BC¹⁰⁺ at a bond length of 0.15: a lower bound from the local energy, built term by term

An electron moves around two fixed nuclei on the z axis: A, of charge 6, at z = −0.075, and B, of charge 5, at z = 0.075. Its distances are a from A and b from B. E is the ground-state energy. In atomic units, without the constant Coulomb energy between A and B,
  H = −∇²/2 + V, with V = −6/a − 5/b.
A large variational calculation gives E ≈ −46.7287 (computed), and the continuum starts at 0. The task is to prove a lower bound without a basis set.

Use the prolate spheroidal coordinates λ = 20(a + b)/3 and μ = 20(a − b)/3, and let p = λ² − μ², so that λ ≥ 1, −1 ≤ μ ≤ 1 and V = 40μ/(3p) − 440λ/(3p). The lowest state is unique and has no nodes, so it is a function of λ and μ. With Δ = ∇²,
  |∇λ|² = 1600(λ² − 1)/(9p), |∇μ|² = 1600(1 − μ²)/(9p), ∇λ·∇μ = 0, Δλ = 3200λ/(9p), Δμ = −3200μ/(9p).

The local energy of φ = exp(−S) is
  W = Hφ/φ = V + ΔS/2 − |∇S|²/2.
For any state ψ of this form, integration by parts gives ⟨ψ|H − W|ψ⟩ = ∫|∇ψ − ψ∇φ/φ|²/2 ≥ 0, so E ≥ inf W (Barta's inequality). Here S must be finite inside the region. It may have cusps, but no kink across a surface, which would add a delta function to W. W is concave in the coefficients of S, so optimizing them is a convex problem with one constraint for each configuration, and only a few constraints are active. Adding a multiple of f to S changes W at the rate Δf/2 − ∇S·∇f. It can raise the best bound by at most its coefficient times the sum of these rates, weighted by the active constraints' Lagrange multipliers. Limits are for ε → 0⁺. Where W diverges, the constraint is that its leading coefficient is not negative, and the rates are those of that coefficient. The rates use the printed coefficients. Multipliers and optimized values are only computed. The multipliers add up to 1, apart from those where W diverges, and negligible ones are left out. “Proved” means that W ≥ the bound, with its denominators cleared, was verified rigorously for all configurations by Bernstein subdivision. Proved bounds are rounded down, and the gaps and their percentages come from the bounds and E as printed.

Start with S = αλ + βμ, for which
  W = −800α²(λ² − 1)/(9p) − 800β²(1 − μ²)/(9p) + 40(40α − 33)λ/(9p) + 40(3 − 40β)μ/(9p).
With β = 0.075 and α = 0.825, E ≥ −60.5 is proved, which leaves a gap of 14 to the computed E.
At the optimum, the active constraints are:
  (1) λ = 3, μ = 1 (on the axis, 0.15 from B): W = −800α²/9 + 200α/3 − 200β/9 − 160/3, multiplier 1
  (2) λ = 1, μ = ε − 1 (at A): εW → 800α/9 + 800β/9 − 80, multiplier 0.57
  (3) λ = 1 + ε, μ = 1 (at B): εW → 800α/9 − 800β/9 − 200/3, multiplier 0.32
Constraint (1) lies on μ = 1, where
  W = −800α²/9 + 40(3 − 40β)/(9(λ² − 1)) + 40(40α − 33)λ/(9(λ² − 1)).

Each new term comes from a scan of simple ones, with constants sized from the variational wave function. Every candidate in turn is added, with all the coefficients roughly optimized, and one is picked by how much of the gap it closes, with a penalty for a long Δf. The other candidates shown are sampled afterwards, favouring those that gain, but leaving out any that beat it or nearly tie. Pairs of the candidates shown are tried too, though some may be skipped. A pair is kept only if it looks clearly better than those tried that include the term picked and have no tiny coefficient. The search also tries dropping a term that it added earlier, or changing any constant in it. These tries are reported only when they are adopted.

Round 1. About 20 candidates are tried for a term γf, including these:
  f = ln(λ² + μ²), Δf = 3200(2 + λ² + μ²)/(9(λ² + μ²)²).
  f = ln(1 + μ²), Δf = (3200(1 − 3μ²)/(1 + μ²) + 6400(μ⁴ − μ²)/(1 + μ²)²)/(9p).
  f = μ⁶, Δf = 3200(5μ⁴ − 7μ⁶)/(3p).
  f = μ², Δf = 3200(1 − 3μ²)/(9p).
  f = μ³, Δf = 3200(μ − 2μ³)/(3p).
  f = ln(10 + λ + μ), Δf = (3200(λ − μ)/(10 + λ + μ) + 1600(μ² − λ²)/(10 + λ + μ)²)/(9p).
One more from the sample is left out, because its weighted sum of rates is unreliable.
With all the coefficients optimized again:
  f | rates at (1), (2), (3) | weighted sum | best γ | bound
  ln(λ² + μ²) | −67, 0, 0 | −67 | no gain (meaning under about 1% of what is left to gain)
  ln(1 + μ²) | −22, −89, −89 | −100 | −0.14 | −50.2
  μ⁶ | −130, −530, −530 | −600 | −0.027 | −53.9
  μ² | −44, −180, −180 | −200 | −0.091 | −48.1
  μ³ | −66.7, 267, −267 | 0.05 | no gain
  ln(10 + λ + μ) | −7.8, 18, 0 | 2.5 | no gain
Keep μ², so that S = αλ + βμ + γμ².
With γ = −0.09, β = 0.082 and α = 0.69, E ≥ −48.1 is proved, which leaves a gap of 1.4.
At the optimum, the active constraints are:
  (1) λ = 1.97, μ = −0.45 (0.11 from A): multiplier 0.78
  (2) λ = 1.96, μ = 0.92 (0.078 from B): multiplier 0.22

Round 2. About 20 candidates are tried for a term δf, including these:
  f = ln(1 + λ), Δf = 1600/(9(λ² − μ²)).
  f = μ³.
  f = μ²/(1 + λ), Δf = (3200(1 − 3μ²)/(1 + λ) − 3200λμ²/(1 + λ)² + 3200μ²(λ² − 1)/(1 + λ)³)/(9p).
  f = μ⁶.
  f = ln(λ² + μ²).
  f = ln(10 + λ), Δf = (3200λ/(10 + λ) − 1600(λ² − 1)/(10 + λ)²)/(9p).
With all the coefficients optimized again:
  f | rates at (1), (2) | weighted sum | best δ | bound
  ln(1 + λ) | −8.2, −9.6 | −8.5 | −0.14 | −46.91
  μ³ | −43, −110 | −58 | −0.0027 | −47.98
  μ²/(1 + λ) | 9.4, −25 | 1.8 | 0.045 | −48.00
  μ⁶ | 22.0, −115 | −8.1 | no gain
  ln(λ² + μ²) | −26, −43 | −30 | −0.017 | −47.58
  ln(10 + λ) | −0.56, −0.59 | −0.57 | −0.60 | −47.76
Keep ln(1 + λ), so that S = αλ + βμ + γμ² + δ ln(1 + λ).
With δ = −0.139, γ = −0.089, β = 0.084 and α = 0.7265, E ≥ −46.918 is proved, which leaves a gap of 0.19.
At the optimum, the active constraints are:
  (1) λ = 1.73, μ = −0.45 (0.096 from A): multiplier 0.66
  (2) λ = 1.76, μ = 0.92 (0.063 from B): multiplier 0.18
  (3) λ = 1/ε + 1, μ = 0 (far away, in the midplane): W → −800α²/9, multiplier 0.16
Constraint (3) lies on λ = 1/ε + 1, where
  W → −800α²/9.

Round 3. About 17 candidates are tried for a term ηf, including these:
  f = μ²/(1 + λ).
  f = ln(10 + λ² − μ²), Δf = (6400(λ² − μ² − λ⁴ + μ⁴)/(10 + λ² − μ²)² − 3200(2 − 3λ² − 3μ²)/(10 + λ² − μ²))/(9p).
  f = μ³.
  f = μ⁵, Δf = 16000(2μ³ − 3μ⁵)/(9p).
  f = ln(0.3 + μ²), Δf = (3200(1 − 3μ²)/(0.3 + μ²) + 6400(μ⁴ − μ²)/(0.3 + μ²)²)/(9p).
  f = ln(λ² + μ²).
  f = μ⁴/λ², Δf = 3200(2μ²/λ² − μ⁴/λ⁴ − 3μ⁴/λ²)/(3p).
With all the coefficients optimized again:
  f | rates at (1), (2), (3) | weighted sum | best η | bound
  μ²/(1 + λ) | 12.5, −39.7, 0 | 1.1 | no gain
  ln(10 + λ² − μ²) | 9.2, 24, 0 | 10 | 0.0019 | −46.897
  μ³ | −56, −150, 0 | −64 | −0.0027 | −46.826
  μ⁵ | −42, −160, 0 | −57 | −0.0020 | −46.862
  ln(0.3 + μ²) | −17, −120, 0 | −33 | −0.0013 | −46.884
  ln(λ² + μ²) | −0.075, −32, 0 | −5.8 | −0.0013 | −46.909
  μ⁴/λ² | 20, −22, 0 | 9.2 | no gain
Keep μ³, so that S = αλ + βμ + γμ² + δ ln(1 + λ) + ημ³.
With η = −0.0027, δ = −0.14, γ = −0.088, β = 0.0816 and α = 0.7258, E ≥ −46.828 is proved, which leaves a gap of 0.099.
At the optimum, the active constraints are:
  (1) λ = 1.74, μ = −0.62 (0.084 from A): multiplier 0.44
  (2) λ = 1.74, μ = 0.57 (0.088 from B): multiplier 0.4
  (3) λ = 1/ε + 1, μ = 0 (far away, in the midplane): W → −800α²/9, multiplier 0.16

Round 4. About 16 candidates are tried for a term ζf, including these:
  f = ln(1 + μ²).
  f = ln(10 + λ + μ).
  f = μ⁶.
  f = ln(λ² + μ²).
  f = μ⁵.
  f = ln(10 + λ² − μ²).
  f = μ²/(1 + λ).
With all the coefficients optimized again:
  f | rates at (1), (2), (3) | weighted sum | best ζ | bound
  ln(1 + μ²) | −17, −14, 0 | −13 | −0.0050 | −46.768
  ln(10 + λ + μ) | 4.6, −1.6, 0 | 1.4 | 0.019 | −46.813
  μ⁶ | 73, 57, 0 | 55 | 0.00083 | −46.786
  ln(λ² + μ²) | −8.4, −8.4, 0 | −7.1 | −0.0019 | −46.813
  μ⁵ | −74, 63, 0 | −7.4 | −0.00083 | −46.821
  ln(10 + λ² − μ²) | 12, 12, 0 | 10 | 0.0028 | −46.808
  μ²/(1 + λ) | 1.0, 2.0, 0 | 1.2 | 0.0074 | −46.819
Keep ln(1 + μ²), so that S = αλ + βμ + γμ² + δ ln(1 + λ) + ημ³ + ζ ln(1 + μ²).
With ζ = −0.005, η = −0.0024, δ = −0.141, γ = −0.08383, β = 0.0818 and α = 0.72536, E ≥ −46.769 is proved, which leaves a gap of 0.040.
At the optimum, the active constraints are:
  (1) λ = 1.74, μ = −0.03 (0.13 from A): multiplier 0.35
  (2) λ = 1.75, μ = −0.76 (0.074 from A): multiplier 0.26
  (3) λ = 1.74, μ = 0.73 (0.076 from B): multiplier 0.23
  (4) λ = 1/ε + 1, μ = 0 (far away, in the midplane): W → −800α²/9, multiplier 0.16

Round 5. About 15 candidates are tried for a term κf, including these:
  f = ln(λ² + μ²).
  f = μ²/(1 + λ).
  f = μ⁴/λ².
  f = ln(10 + λ + μ).
  f = ln(10 + λ² − μ²).
With all the coefficients optimized again:
  f | rates at (1), (2), (3), (4) | weighted sum | best κ | bound
  ln(λ² + μ²) | 5.3, −17, −17, 0 | −6.5 | −0.00057 | −46.766
  μ²/(1 + λ) | 21, −13, −13, 0 | 0.98 | 0.0010 | −46.767
  μ⁴/λ² | 0.10, 19, 20, 0 | 9.6 | 0.00043 | −46.764
  ln(10 + λ + μ) | 0.94, 6.0, −2.5, 0 | 1.3 | 0.018 | −46.755
  ln(10 + λ² − μ²) | 6.2, 16, 16, 0 | 10 | 0.0024 | −46.750
Keep ln(10 + λ² − μ²), so that S = αλ + βμ + γμ² + δ ln(1 + λ) + ημ³ + ζ ln(1 + μ²) + κ ln(10 + λ² − μ²).
With κ = 0.0024, ζ = −0.005, η = −0.0024, δ = −0.142, γ = −0.0836, β = 0.0818 and α = 0.72496, E ≥ −46.752 is proved, which leaves a gap of 0.023.

In all, S = 0.72496λ + 0.0818μ − 0.0836μ² − 0.142 ln(1 + λ) − 0.0024μ³ − 0.005 ln(1 + μ²) + 0.0024 ln(10 + λ² − μ²)
gives E ≥ −46.752. The gap is 0.17% of the first one, and 0.050% of the binding energy. Optimized, all the terms give −46.750, and leaving out one that was added earlier would give:
  without μ²: −49.2
  without ln(1 + λ): −47.23
  without μ³: −46.891
  without ln(1 + μ²): −46.808